Bounds on the pair-binding energy of a ring of 8 sites in the attractive Hubbard model

The eight sites have one orbital each, and the eight bonds are 1–2–…–8 and 1–8. The Hamiltonian is H = −t Σ hᵢⱼ + U Σ nᵢ↑nᵢ↓, where hᵢⱼ = Σσ (c†ᵢσ cⱼσ + h.c.) hops along a bond. Here t = 1 and U = −2, so energies are in units of t.

E(N) is the lowest energy of this finite lattice model with N electrons and any spin. We bound Δ = E(6) + E(4) − 2E(5).

Bounds are rounded outwards (lower ones down, upper ones up). Differences and percentages come from the printed numbers.

The one-electron levels are ±2, ±1.4142 (twice) and 0 (twice), so five free electrons leave an open shell, with three in the two orbitals at −1.4142.

energy | N = 4 | N = 5 | N = 6 | second difference
free electrons | −6.8284 | −8.2426 | −9.6568 | 0.0000
least interaction energy | −4 | −4 | −6 | −2
best determinant found (upper bounds) | −8.027 | −9.774 | −11.906 | −0.385
Lanczos vector (upper bounds) | −8.550 | −10.156 | −12.409 | −0.647

The Lanczos vectors have spins 0, 1/2 and 0. To prove Δ < 0, a lower bound on E(5) must exceed the mean of its neighbours' upper bounds, −10.4795. For each N we minimize ⟨H⟩ over moments for which ⟨A†B⟩ is a positive semidefinite matrix and ⟨A†(Σnᵢ − N)⟩ = 0, averaging over the 16 permutations of the sites that preserve H, and verify the dual solution in interval arithmetic. For N = 5 every multiplet has a member with total Sᶻ = ½, so that is fixed too. Rung 0 draws A and B from 1, cᵢσ, nᵢ, nᵢ↑nᵢ↓, cᵢ↑cᵢ↓ and the spins Sᵢ, and each later rung adds a family, all together with adjoints, spin-rotated images and i ↔ j.

rung | added | most moments | seconds | E(4) ≥ | E(5) ≥ | E(6) ≥ | Δ ≥ | Δ ≤
0 | – | 43 | 0.1 | −10.829 | −12.243 | −15.657 | −6.174 | 3.527
1 | nᵢ↓cᵢ↑ on the 8 sites | 59 | 0.1 | −8.997 | −10.713 | −12.692 | −1.377 | 0.467
2 | c†ⱼ↓cᵢ↑cᵢ↓ on the 8 bonds | 104 | 0.2 | −8.979 | −10.635 | −12.670 | −1.337 | 0.311
3 | nᵢcⱼ↑ on the 8 bonds | 169 | 0.4 | −8.698 | −10.370 | −12.543 | −0.929 | −0.219
4 | c†c and cc on all 28 pairs (the D, Q and G conditions) | 361 | 1.8 | −8.578 | −10.244 | −12.477 | −0.743 | −0.471
5 | c†ₖ↓cᵢ↑cᵢ↓ on the 8 pairs i, k two bonds apart | 429 | 2.3 | −8.573 | −10.234 | −12.464 | −0.725 | −0.491
6 | nᵢcₖ↑ on the 8 pairs i, k two bonds apart | 513 | 2.8 | −8.571 | −10.227 | −12.458 | −0.717 | −0.505
7 | Sᶻᵢcⱼ↑ + S⁻ᵢcⱼ↓ on the 8 bonds | 625 | 3.8 | −8.568 | −10.209 | −12.445 | −0.701 | −0.541
8 | the spin-½ parts of c†cc, one factor per site, on the 8 connected triples | 1040 | 12 | −8.562 | −10.192 | −12.431 | −0.681 | −0.575

Rung 3 is the first to prove Δ < 0, so no chemical potential makes N = 5 the ground state. Moving one electron between two separate copies that hold 5 each lowers their total energy by 0.575 to 0.681. Rung 4 shows that the determinants' −0.385 is too high. The last brackets on the three energies are 0.012, 0.036 and 0.022 wide, which makes that on Δ 0.106 wide, or 16% of the trial states' |Δ|.

Rung 8 gives these bounds when it is told less about the sector. With only the mean number fixed, it admits an equal mixture of 4 and 6 electrons, so no list of operators could prove Δ < 0.

rung 8 with | E(4) ≥ | E(5) ≥ | E(6) ≥ | Δ ≥ | Δ ≤
no condition on Sᶻ | −8.562 | −10.473 | −12.431 | −0.681 | −0.013
only ⟨Σnᵢ⟩ = N | −8.564 | −10.519 | −12.431 | −0.683 | 0.079

These are some of the last rung's uncertified moments, with the symmetry-averaged trial states' in brackets.

moment | N = 4 | N = 5 | N = 6
⟨n₁⟩ | 0.500 (0.500) | 0.625 (0.625) | 0.750 (0.750)
Σ⟨nᵢ↑nᵢ↓⟩ | 1.102 (1.092) | 1.207 (1.168) | 1.677 (1.651)

Around other electron numbers, rung 8 gives:

N | E(N) ≥ | E(N) ≤ | Δ ≥ | trial Δ | Δ ≤
2 | −4.507 | −4.506 | – | – | –
3 | −6.169 | −6.167 | −0.735 | −0.722 | −0.718
4 | −8.562 | −8.550 | 0.739 | 0.777 | 0.801
5 | −10.192 | −10.156 | −0.681 | −0.647 | −0.575
6 | −12.431 | −12.409 | 1.406 | 1.494 | 1.538
7 | −13.220 | −13.168 | −0.697 | −0.641 | −0.537
8 | −14.602 | −14.568 | 0.696 | 0.800 | 0.868
9 | −15.220 | −15.168 | – | – | –